The spectral gap from a supersymmetric partner

(a) On the line let W = x³/2 + 3x/2 + 3 and H₋ = −d²/dx² + W² − W′. Its gap Δ is the slowest relaxation rate of the diffusion dX = −2W(X)dt + √2·dB. Bound Δ.
(b) As in (a), with W = x³ + 3x/2 + 3.
(c) As in (a), with W = 2x³ + 3x/2 + 3.

Bounds are rounded outwards (lower ones down, upper ones up). Percentages come from the rounded numbers as printed.

(a) With Q = d/dx + W, H₋ = Q†Q annihilates the normalizable exp(−∫W). QQ† has the same spectrum without that zero, so Δ is the lowest level of H = QQ† = −d²/dx² + V, with V = W² + W′. Here V = x⁶/4 + 3x⁴/2 + 3x³ + 15x²/4 + 9x + 21/2.

As H = H₋ + 2W′ and
  2W′ − 3 = 3x² ≥ 0
the Bakry–Émery bound is Δ ≥ 3.

For real w(x), integrating ‖ψ′ + wψ‖² by parts gives H = A†A + U, with A = d/dx + w and U = V + w′ − w². As A†A ≥ 0, Δ ≥ inf U, and a number lies under U if the difference can be written with no negative term.

With w = ax³, U = (1/4 − a²)x⁶ + 3x⁴/2 + 3x³ + (3a + 15/4)x² + 9x + 21/2, and inf U is largest near a = 0.500. For w = x³/2,
  w′ = 3x²/2 and w² = x⁶/4
  U = 3x⁴/2 + 3x³ + 21x²/4 + 9x + 21/2
  U − 51/10 = 3x⁴/2 + 3x³ + 21x²/4 + 9x + 27/5 = (3/2)x²(x + 1)² + (15/4)(x + 6/5)² ≥ 0
so Δ ≥ 51/10 = 5.1.

No orthogonality is needed for an upper bound on the partner. Take ψ = φ = e^(−7(x + 1)²/4), so that ψ′/φ = −7x/2 − 7/2. Averaging over the normalized φ², x is Gaussian with mean −1 and variance 1/7, so ⟨x⟩ = −1, ⟨x²⟩ = 8/7, ⟨x³⟩ = −10/7, ⟨x⁴⟩ = 94/49 and ⟨x⁶⟩ = 1408/343. Then
  kinetic = ⟨49x²/4 + 49x/2 + 49/4⟩ = 14 − 49/2 + 49/4 = 7/4
  potential = ⟨x⁶/4 + 3x⁴/2 + 3x³ + 15x²/4 + 9x + 21/2⟩ = 352/343 + 141/49 − 30/7 + 30/7 − 9 + 21/2 = 3707/686
and Δ ≤ 7/4 + 3707/686 = 9815/1372 < 7.16.

So 5.10 ≤ Δ ≤ 7.16, a gap of 29% of Δ itself. Numerically (uncertified) Δ ≈ 7.053. On the same scale the lower bounds 3.00 and 5.10 miss it by 57% and 28%, and the upper by 1.5%.

(b) Here V = x⁶ + 3x⁴ + 6x³ + 21x²/4 + 9x + 21/2.

As H = H₋ + 2W′ and
  2W′ − 3 = 6x² ≥ 0
the Bakry–Émery bound is Δ ≥ 3.

With w = ax³, U = (1 − a²)x⁶ + 3x⁴ + 6x³ + (3a + 21/4)x² + 9x + 21/2, and inf U is largest near a = 1.00. For w = x³,
  w′ = 3x² and w² = x⁶
  U = 3x⁴ + 6x³ + 33x²/4 + 9x + 21/2
  U − 53/8 = 3x⁴ + 6x³ + 33x²/4 + 9x + 31/8 = 3x²(x + 1)² + (21/4)(x + 6/7)² + 1/56 ≥ 0
so Δ ≥ 53/8 > 6.62.

Take ψ = φ = e^(−2(x + 3/4)²), so that ψ′/φ = −4x − 3. Averaging over the normalized φ², x is Gaussian with mean −3/4 and variance 1/8, so ⟨x⟩ = −3/4, ⟨x²⟩ = 11/16, ⟨x³⟩ = −45/64, ⟨x⁴⟩ = 201/256 and ⟨x⁶⟩ = 4899/4096. Then
  kinetic = ⟨16x² + 24x + 9⟩ = 11 − 18 + 9 = 2
  potential = ⟨x⁶ + 3x⁴ + 6x³ + 21x²/4 + 9x + 21/2⟩ = 4899/4096 + 603/256 − 135/32 + 231/64 − 27/4 + 21/2 = 27411/4096
and Δ ≤ 2 + 27411/4096 = 35603/4096 < 8.70.

So 6.62 ≤ Δ ≤ 8.70, a gap of 24% of Δ itself. Numerically (uncertified) Δ ≈ 8.556. On the same scale the lower bounds 3.00 and 6.62 miss it by 65% and 23%, and the upper by 1.7%.

(c) Here V = 4x⁶ + 6x⁴ + 12x³ + 33x²/4 + 9x + 21/2.

As H = H₋ + 2W′ and
  2W′ − 3 = 12x² ≥ 0
the Bakry–Émery bound is Δ ≥ 3.

With w = ax³, U = (4 − a²)x⁶ + 6x⁴ + 12x³ + (3a + 33/4)x² + 9x + 21/2, and inf U is largest near a = 2.00. For w = 2x³,
  w′ = 6x² and w² = 4x⁶
  U = 6x⁴ + 12x³ + 57x²/4 + 9x + 21/2
  U − 42/5 = 6x⁴ + 12x³ + 57x²/4 + 9x + 21/10 = (x + 1/2)²[3(x + 1)² + 3x²] + (15/4)(x + 3/5)² ≥ 0
so Δ ≥ 42/5 = 8.4.

With w = kx³ + bx + a, U = (4 − k²)x⁶ + (6 − 2bk)x⁴ + (12 − 2ak)x³ + (−b² + 3k + 33/4)x² + (9 − 2ab)x − a² + b + 21/2, and inf U is largest near a = 1.55, b = 2.13 and k = 1.50. For w = 7x³/5 + 11x/5 + 8/5,
  w′ = 21x²/5 + 11/5 and w² = 49x⁶/25 + 154x⁴/25 + 112x³/25 + 121x²/25 + 176x/25 + 64/25
  U = 51x⁶/25 − 4x⁴/25 + 188x³/25 + 761x²/100 + 49x/25 + 507/50
  U − 299/30 = (x + 1/6)²[(x + 5/6)²[(51/25)(x − 1)² + 11779/20550] + (9522/3425)(x + 199/184)²] + (1/32)(x + 89/90)² + 791/388800 ≥ 0
so Δ ≥ 299/30 > 9.96.

Take ψ = φ = e^(−2(x + 1/2)²), so that ψ′/φ = −4x − 2. Averaging over the normalized φ², x is Gaussian with mean −1/2 and variance 1/8, so ⟨x⟩ = −1/2, ⟨x²⟩ = 3/8, ⟨x³⟩ = −5/16, ⟨x⁴⟩ = 19/64 and ⟨x⁶⟩ = 173/512. Then
  kinetic = ⟨16x² + 16x + 4⟩ = 6 − 8 + 4 = 2
  potential = ⟨4x⁶ + 6x⁴ + 12x³ + 33x²/4 + 9x + 21/2⟩ = 173/128 + 57/32 − 15/4 + 99/32 − 9/2 + 21/2 = 1085/128
and Δ ≤ 2 + 1085/128 = 1341/128 < 10.48.

So 9.96 ≤ Δ ≤ 10.48, a gap of 5.1% of Δ itself. Numerically (uncertified) Δ ≈ 10.269. On the same scale the lower bounds 3.00, 8.40 and 9.96 miss it by 71%, 18% and 3.0%, and the upper by 2.1%.